The best order of 6 unequal ions in a linear harmonic trap

6 classical particles move on the x axis: 3 of kind A (charge q = 1, trap energy x²), 2 of kind B (charge q = 2, trap energy 2x²) and 1 of kind C (charge q = 3, trap energy 1.5x²). A pair at distance r adds qq′/r. Find the order in the ground state, and enclose its energy E₀.

Bounds, including the cost of other orders, are rounded outwards (lower ones down, upper ones up), and the closest rival's energy down and its slack up. Percentages come from the printed bounds.

Clusters first. Write each trap energy as kx²/2. The k total 17, so Lagrange's identity bounds the trap energy below by Σ_pairs kk′r²/34, and each pair can be minimized alone.
pair | number | energy | best r | minimum
AA | 3 | (2/17)r² + 1/r | 1.62 | 0.9260
AB | 6 | (4/17)r² + 2/r | 1.62 | 1.8521
AC | 3 | (3/17)r² + 3/r | 2.041 | 2.2050
BB | 1 | (8/17)r² + 4/r | 1.62 | 3.7041
BC | 2 | (6/17)r² + 6/r | 2.041 | 4.4100
So E₀ ≥ 33.02. The sum of a triple's three such pair energies has the minimum (certified as below) AAA 3.100 (×1), ABA 5.048 (×6), AAC 5.775 (×3), ABB 8.140 (×3), ABC 9.065 (×6), BBC 13.559 (×1). Each pair lies in 4 triples, and dividing the total by 4 gives E₀ ≥ 35.77. The 15 clusters of 4, divided by 6, give 37.96. The 6 clusters of 5, divided by 4, give 39.74.

In a fixed order each pair energy is convex in x′ − x, so it lies above its tangent at trial positions, a constant force qq′/r². The particles then decouple. With G the net force on one from the others, minimizing kx²/2 − Gx gives E ≥ E_trial − Σ (kx − G)²/(2k) for that whole order. Take AABBAC at −2, −1.33, −0.6, 0.26, 0.99, 2.02. For each later particle, a row gives the distance, the pair energy and the force on that particle.
A₁ | 0.67, 1.4925, 2.228 | 1.4, 1.4286, 1.02 | 2.26, 0.885, 0.392 | 2.99, 0.3344, 0.112 | 4.02, 0.7463, 0.186
A₂ | 0.73, 2.7397, 3.753 | 1.59, 1.2579, 0.791 | 2.32, 0.431, 0.186 | 3.35, 0.8955, 0.267
B₃ | 0.86, 4.6512, 5.408 | 1.59, 1.2579, 0.791 | 2.62, 2.2901, 0.874
B₄ | 0.73, 2.7397, 3.753 | 1.76, 3.4091, 1.937
A₅ | 1.03, 2.9126, 2.828
particle | G | kx | slack
A₁ | −3.938 | −4 | 0.00096
A₂ | −2.769 | −2.66 | 0.0030
B₃ | −2.3 | −2.4 | 0.0013
B₄ | 0.901 | 1.04 | 0.0024
A₅ | 2.014 | 1.98 | 0.00029
C₆ | 6.092 | 6.06 | 0.00017
The rows' pair energies sum to 4.8868 + 5.3241 + 8.1992 + 6.1488 + 2.9126, and the trap adds 13.7248. The minimum for AABBAC is therefore in [41.1881, 41.1963].

trial for AABBAC | lower | upper | gap/E₀
equal spacing 0.8 from −2.1, matched to the equilibrium | 37.4 | 41.7 | 10%
equilibrium rounded to 0.1 | 40.76 | 41.24 | 1.2%
equilibrium rounded to 0.01 | 41.1881 | 41.1963 | 0.020%
equilibrium rounded to 0.001 | 41.195515 | 41.195579 | 0.00016%
Measured from the final upper bound, the cluster bounds leave 20%, 13%, 7.9% and 3.5%.

The closest rival, ABABAC, taken at −1.96, −1.11, −0.41, 0.27, 1, 2.03, has the unbalanced forces 0.031, −0.032, −0.014, 0.058, −0.008, −0.024, so it can't go below its energy less its slack, 41.341 − 0.001 = 41.34. Certifying all 30 orders (up to reflection) at their equilibria, in interval arithmetic, took 0.04 s. The table has the lowest 14 and the highest two.
rank | order | spacings | E, at least
1 | AABBAC | 0.66, 0.73, 0.86, 0.73, 1.03 | 41.195573
2 | ABABAC | 0.85, 0.70, 0.68, 0.73, 1.03 | 41.341
3 | ABBAAC | 0.85, 0.87, 0.68, 0.56, 1.01 | 41.341
4 | AAABBC | 0.65, 0.56, 0.69, 0.87, 1.25 | 41.347
5 | AABABC | 0.66, 0.73, 0.68, 0.70, 1.24 | 41.361
6 | ABAABC | 0.84, 0.69, 0.52, 0.69, 1.24 | 41.545
7 | BABAAC | 0.75, 0.69, 0.68, 0.56, 1.01 | 41.681
8 | BAABAC | 0.74, 0.54, 0.67, 0.72, 1.03 | 41.718
9 | BBAAAC | 0.94, 0.67, 0.52, 0.55, 1.00 | 41.801
10 | BAAABC | 0.74, 0.53, 0.51, 0.68, 1.23 | 41.934
11 | AABBCA | 0.66, 0.73, 0.86, 1.08, 0.92 | 43.01
12 | ABBACA | 0.85, 0.87, 0.70, 0.88, 0.91 | 43.10
13 | ABABCA | 0.84, 0.70, 0.68, 1.07, 0.92 | 43.15
14 | ACABAB | 0.91, 0.87, 0.69, 0.69, 0.75 | 43.44
29 | ABCAAB | 0.84, 0.97, 0.78, 0.53, 0.73 | 45.20
30 | BAACAB | 0.73, 0.53, 0.77, 0.78, 0.74 | 45.54
The first equilibrium's energy is at most 41.195574. So 41.195573 ≤ E₀ ≤ 41.195574, and the ground state is AABBAC. Any inequivalent order costs at least 0.14 more, about 0.34% of E₀.